Free energy of the spin-½ Heisenberg antiferromagnet in a field on the kagome lattice at T = 6

The infinite kagome lattice has sites A, B and C in each cell (x,y). The bonds are A–B, A–B(−1,0), A–C, A–C(0,−1), B–C, B–C(1,−1) and their translates, where a bare letter means cell 0. Each site has Pauli matrices σ = (X, Y, Z), and H is the sum of σᵢ·σⱼ over bonds and −4 Zᵢ over sites. Bound f = −T ln tr e^(−H/T) per site.

Bounds are rounded outwards (lower ones down, upper ones up). Gaps and their scale Δ come from the printed numbers, and Δ is rounded up.

Cover the lattice with copies of a tile of N sites. The product of their Gibbs states gives Nf ≤ −T ln tr e^(−H_tile/T) + ⟨cut bonds⟩ (Gibbs–Bogoliubov). For a lower bound, put bonds related by H's symmetries in one class, and divide each coupling in the tile by the share of its class that the tiles keep. H is then the mean of that tiling's symmetric images, and as f is concave in H, Nf is at least the scaled tile's free energy.

The tile 1 = A, 2 = B, 3 = C has these levels, with Sᶻ = ΣZᵢ/2.
total spin 1/2: −3 (×2)
total spin 3/2: 3
These are without the field, which adds −8 Sᶻ.
The trace is e^(3/2) + 2e^(7/6) + e^(1/6) + 2e^(−1/6) + e^(−7/6) + e^(−5/2) ≈ 14.172, and the cut bonds add 0.5865, so f ≤ −5.1070. Scaling 1–2, 1–3, 2–3 by 2 makes the trace 2e^(5/3) + e^(1) + 2e^(1/3) + e^(−1/3) + e^(−5/3) + e^(−3) ≈ 17.054, so f ≥ −5.6728.

The tile 1 = A(0,−1), 2 = B(0,−1), 3 = C(0,−1), 4 = A, 5 = B, 6 = C, repeated by (1,0) and (0,2), has these levels.
total spin 0: −9, −1 − 4√2, −5 (×2), −1 + 4√2
total spin 1: the characteristic polynomial has the factor E³ + E² − 33E − 1, and the levels are −7 (×2), −6.252, −5, −1 (×2), −0.030, 1, 5.283
total spin 2: 2 − √17, 1 (×3), 2 + √17
total spin 3: 7
These are without the field, which adds −8 Sᶻ.
With them unrounded, the trace is e^(3.02) + e^(17/6) + 5e^(5/2) + e^(2.38) + e^(13/6) + … ≈ 201.93, and the cut bonds add 0.9441, so f ≤ −5.1505. Scaling 1–2, 1–3, 2–3, 3–4, 4–5, 4–6, 5–6 by 12/7 makes the trace 2e^(10/3) + e^(3.27) + e^(3.12) + e^(2.76) + e^(18/7) + … ≈ 271.12, so f ≥ −5.6026.

These are the bounds from the most compact tiles found, with times that leave out that search.
N | bonds kept | f ≥ | f ≤ | time
3 | 3 of 6 | −5.6728 | −5.1070 | 0.01 s
6 | 7 of 12 | −5.6026 | −5.1505 | 0.03 s
9 | 12 of 18 | −5.5250 | −5.1767 | 0.1 s
12 | 18 of 24 | −5.4730 | −5.2106 | 4 s

Now order the sites by y, then x, then letter. Give each a shield, a few earlier sites, and let h be its bonds to earlier sites plus its field. By strong subadditivity, f is at least the mean over sites of ⟨h⟩ − T[S(site and shield) − S(shield)]. Each term alone is at least −T ln λmax(R), where R is e^(−h/T) traced over the site.
A has the earlier neighbours B(−1,0), C(0,−1), and R has eigenvalues 2.229, 2.461, 2.733, 3.275. Its shield then grows by C(1,−1), C(−1,0), C(2,−1).
B has the earlier neighbours A, C(1,−1), and R has eigenvalues 2.229, 2.461, 2.733, 3.275. Its shield then grows by C(2,−1), C(−1,0), C(3,−1).
C has the earlier neighbours B, A, and R has eigenvalues 2.229, 2.461, 2.733, 3.275. Its shield then grows by C(−1,0), C(2,−1), C(−2,0).
So −2 ln(3.275 × 3.275 × 3.275) gives f ≥ −7.12. The Markov entropy decomposition instead minimizes that mean over density matrices that agree wherever their images under H's symmetries overlap, with shields grown to k sites. Its gap to the best tiling's f ≤ −5.2106 is given relative to Δ = 1.18, the most that the best lower bound lets f lie below −T ln 2.
k | unknown averages | f ≥ | gap/Δ | time
2 | 10 | −5.3655 | 13% | 0.2 s
3 | 58 | −5.3386 | 11% | 0.2 s
4 | 289 | −5.3375 | 11% | 1 s
5 | 1265 | −5.3375 | 11% | 9 s

These are some uncertified averages in the density matrices that attain those bounds, with a dash where none of them holds the sites.
average | k = 2 | k = 3 | k = 5
⟨XX⟩ on A, B | −0.141 | −0.133 | −0.132
⟨ZZ⟩ on A, B | −0.007 | 0.002 | 0.002
⟨Z⟩ on A | 0.345 | 0.347 | 0.347
⟨ZZ⟩ on A, C(1,−1) | 0.389 | 0.134 | 0.134
⟨ZZ⟩ on B(−1,0), C(1,−1) | – | 0.117 | 0.119
⟨ZZ⟩ on C(0,−1), C(1,−1) | – | 0.118 | 0.118
⟨ZZ⟩ on A, C(2,−1) | – | 0.136 | 0.121

For comparison, the high-temperature series −T ln 2 − 11T⁻¹ + 32T⁻² − (205/6)T⁻³ is no bound. It is set beside the bounds on f here.
T | k = 3 ≥ | tiles ≤ | series
24 | −17.042 | −17.010 | −17.041
12 | −9.042 | −8.978 | −9.032
6 | −5.339 | −5.210 | −5.262
3 | −3.797 | −3.552 | −3.456
3/2 | −3.290 | −2.892 | −4.274